A Delsarte–Yudin test of the axes through an extended cyclic code of length 16 and dimension 9 over GF(2) as a ground state of 1/(r² + 1)² on ℝP¹⁵

N = 256 undirected axes in ℝ¹⁶ act as classical particles. Two at an angle θ have the distance r = sin θ. The energy E sums 1/(r² + 1)² over all 32640 pairs, and E₀ is its minimum. The candidate is the axes through the sequences of length 15 over GF(2) that obey the linear recurrence with characteristic polynomial z⁹ + z⁸ + z⁵ + z⁴ + z³ + 1, each followed by its sum, with each symbol replaced by ±1 and the whole vector normalized.

Bounds are rounded outwards (lower ones down, upper ones up). Unlike other decimals, differences from a bound (also as percentages) use its printed value.

Words that differ in w places have the inner product 1 − (1/8)w. The code is linear, and listing it gives each word's partners as 20 at w = 4, 160 at w = 6, 150 at w = 8, 160 at w = 10, 20 at w = 12, 1 at w = 16. Opposite points share an axis, so the counts at ± each inner product are added and halved.

With t = cos²θ, a pair has f(t) = 1/(2 − t)². The zonal polynomials of ℝP¹⁵ are P₁ = (16t − 1)/15, P₂ = (120t² − 36t + 1)/85, P₃ = (704t³ − 440t² + 60t − 1)/323, P₄ = (18304t⁴ − 18304t³ + 5280t² − 440t + 5)/4845, … Decimals are calculated from unrounded values, and then rounded.
t | partners n | f | P₁ | P₂ | P₃ | P₄
0 | 75 | 1/4 | −1/15 | 1/85 | −1/323 | 1/969
1/16 | 160 | 256/961 | 0 | −5/544 | 77/20672 | −207/165376
1/4 | 20 | 16/49 | 1/5 | −1/170 | −5/646 | 7/3230
So E/N = ½ Σ n f = 12789915/376712. The candidate's structure factors S_k = 1 + Σ n P_k are S₁ = 0, S₂ = 5/17, S₃ = 781/646, S₄ = 4757/5168, so it's a 1-design. Any configuration's S_k are sums of squares, and for h = Σ c_k P_k,
2E/N = 256c₀ − h(1) + Σ n (f − h) + Σ_(k≥1) c_k S_k.
A bound needs h ≤ f and c₁, c₂, … ≥ 0.

Interpolating f at its own 0, 1/16, 1/16, 1/4, 1/4 gives Newton coefficients 1/4, 252/961, 6080/29791, 0.1601141, 0.1163464, and h = 0.2679837 + 0.3027873 P₁ + 0.2125866 P₂ + 0.1068243 P₃ + 0.03079646 P₄. It proves E₀/N ≥ 33.8414, and misses the candidate by (c₂S₂ + c₃S₃ + c₄S₄)/2 ≈ 0.110.

In an ideal 2-design, the 255 partners would have Σt = 15, Σt² = 5/3. Radau quadrature puts them at 0 and the root of 9t − 1, with weights 120, 135. The divided differences of f at 0, 1/9, 1/9 are
order 0: 1/4, 81/289, 81/289
order 1: 315/1156, 1458/4913
order 2: 4293/19652
Newton's products expand as
t = 1/16 + (15/16) P₁
t(t − 1/9) = 1/288 + (17/96) P₁ + (17/24) P₂
So h = 168403/628864 + (10881/36992) P₁ + (1431/9248) P₂. The slack f − h = (81/19652)t(t − 1/9)²(140 − 53t)/(2 − t)² is nonnegative on [0, 1). Hence E₀/N ≥ (256c₀ − h(1))/2 = (256 × 168403/628864 − 3521/4913)/2, and
33.9186 ≤ E₀/N ≤ 33.9515.

These bounds differ by 0.0329, which is 15% of the 0.217 saved over random positions. Of the slack, 5.4% comes from t = 1/16, 25.1% from t = 1/4 and 69.5% from S₂. The candidate is not a ground state: numerical descent reaches a verified E/N ≤ 33.9217, which is below the candidate's E/N by 0.0297, or 90% of the gap. So 33.9186 ≤ E₀/N ≤ 33.9217.

Lower degrees give 33.83 (degree 1, contacts at 0.059).